Bounds on the charge gap of the nonatetraenyl radical in the Pariser–Parr–Pople model

The molecule is C₉H₁₁, with the SMILES [CH2]C=CC=CC=CC=C. Its nine carbons, numbered in that order, have one π orbital each, and the eight bonds are 1–2–…–9. The Hamiltonian is H = −t Σ hᵢⱼ + U Σ nᵢ↑nᵢ↓ + Σ Vᵢⱼ(nᵢ − 1)(nⱼ − 1), where hᵢⱼ = Σσ (c†ᵢσ cⱼσ + h.c.) hops along a bond. Here t = 2.4 eV and U = 11.26 eV. The geometry is idealized as flat, with bonds of 1.4 Å and 120° angles; 1–2–3–4, 2–3–4–5, 3–4–5–6, 4–5–6–7, 5–6–7–8 and 6–7–8–9 are trans. The last sum has each pair of atoms once. At r Å apart, Vᵢⱼ is Ohno's form U/√(1 + (Ur/14.4)²) rounded to 0.01 eV, which at the shortest distances gives 7.59 eV at 1.40 Å, 5.25 eV at 2.425 Å and 3.67 eV at 3.704 Å.

E(N) is the lowest energy of this finite lattice model with N π electrons and any spin. We bound Δ = E(10) + E(8) − 2E(9), the model's ionization energy less its electron affinity.

Bounds are rounded outwards (lower ones down, upper ones up). Differences and percentages come from the printed numbers.

The Hückel levels are ±4.5651, ±3.8833, ±2.8214, ±1.4833 and 0 eV, so nine free electrons leave an open shell, with one in the orbital at 0 eV. Atom by atom, the frontier orbital is (0.45, 0, −0.45, 0, 0.45, 0, −0.45, 0, 0.45) at 0 eV. The interaction alone is least for occupations such as 111111110, 111111111 and 211111111, with 8, 9 and 10 electrons. The graph is bipartite, so particle–hole symmetry gives E(10) = E(8) + 11.26 eV.

energy | N = 8 | N = 9 | N = 10 | second difference
free electrons | −25.5062 | −25.5062 | −25.5062 | 0.0000
least interaction energy | 0 | 0 | 11.26 | 11.26
best determinant found (upper bounds) | −19.227 | −16.647 | −7.967 | 6.100
Lanczos vector (upper bounds) | −20.420 | −17.813 | −9.160 | 6.046

The Lanczos vectors have spins 0, 1/2 and 0. To prove Δ > 0, lower bounds on E(8) and E(10) must add up to more than 2×(−17.813) = −35.626 eV. For each N we minimize ⟨H⟩ over moments for which ⟨A†B⟩ is a positive semidefinite matrix and ⟨A†(Σnᵢ − N)⟩ = 0, averaging over the symmetry (1↔9, 2↔8, 3↔7, 4↔6), and verify the dual solution in interval arithmetic. For N = 9 every multiplet has a member with total Sᶻ = ½, so that is fixed too. Rung 0 draws A and B from 1, cᵢσ, nᵢ, nᵢ↑nᵢ↓, cᵢ↑cᵢ↓ and the spins Sᵢ, and each later rung adds a family, all together with adjoints, spin-rotated images and i ↔ j.

rung | added | most moments | seconds | E(8) ≥ | E(9) ≥ | E(10) ≥ | Δ ≥ | Δ ≤
0 | – | 166 | 0.3 | −27.235 | −25.507 | −15.975 | −7.584 | 21.434
1 | nᵢ↓cᵢ↑ on the 9 atoms | 222 | 0.4 | −23.704 | −20.597 | −12.444 | −0.522 | 11.614
2 | c†c and cc on all 36 pairs (the D, Q and G conditions) | 1456 | 20 | −20.769 | −17.970 | −9.509 | 5.348 | 6.360
3 | Sᶻᵢcⱼ↑ + S⁻ᵢcⱼ↓ on the 8 bonds | 1568 | 20 | −20.765 | −17.964 | −9.505 | 5.356 | 6.348
4 | nᵢcⱼ↑ on the 8 bonds | 1771 | 27 | −20.744 | −17.960 | −9.484 | 5.398 | 6.340
5 | c†ⱼ↓cᵢ↑cᵢ↓ on the 8 bonds | 2058 | 32 | −20.701 | −17.936 | −9.441 | 5.484 | 6.292
6 | Sᶻᵢcₖ↑ + S⁻ᵢcₖ↓ on the 7 pairs i, k two bonds apart | 2378 | 40 | −20.677 | −17.927 | −9.417 | 5.532 | 6.274

Rung 2 is the first to prove Δ > 0. By the last, nine electrons are favoured over both 8 and 10 for every chemical potential between −17.813 + 20.677 = 2.864 and −9.417 + 17.813 = 8.396 eV. The last brackets on the three energies are 0.257, 0.114 and 0.257 eV wide, which makes that on Δ 0.742 eV wide, or 12% of the trial states' |Δ|.

Rung 6 gives these bounds when it is told less about the sector.

rung 6 with | E(8) ≥ | E(9) ≥ | E(10) ≥ | Δ ≥ | Δ ≤
no condition on Sᶻ | −20.677 | −17.973 | −9.417 | 5.532 | 6.366
only ⟨Σnᵢ⟩ = N | −20.679 | −17.973 | −9.419 | 5.528 | 6.366

These are some of the last rung's uncertified moments, with the symmetry-averaged trial states' in brackets.

moment | N = 8 | N = 9 | N = 10
⟨n₁⟩ | 0.788 (0.789) | 1.000 (1.000) | 1.212 (1.211)
⟨n₂⟩ | 1.003 (1.020) | 1.000 (1.000) | 0.997 (0.980)
⟨n₃⟩ | 0.807 (0.789) | 1.000 (1.000) | 1.193 (1.211)
⟨n₄⟩ | 0.992 (1.012) | 1.000 (1.000) | 1.008 (0.988)
⟨n₅⟩ | 0.820 (0.780) | 1.000 (1.000) | 1.181 (1.220)
Σ⟨nᵢ↑nᵢ↓⟩ | 1.250 (1.368) | 1.494 (1.527) | 2.250 (2.368)

For the plain Hubbard model on the same graph, in units of t, rung 6 gives:

model | E(8) | E(9) | E(10) | Δ ≥ | trial Δ | Δ ≤
Hubbard, U = 1t | [−9.009, −9.002] | [−8.619, −8.610] | [−8.009, −8.002] | 0.202 | 0.216 | 0.234
Hubbard, U = 2t | [−7.742, −7.706] | [−7.008, −6.971] | [−5.742, −5.706] | 0.458 | 0.530 | 0.604
Hubbard, U = 4t | [−6.061, −5.932] | [−4.835, −4.742] | [−2.061, −1.932] | 1.362 | 1.620 | 1.806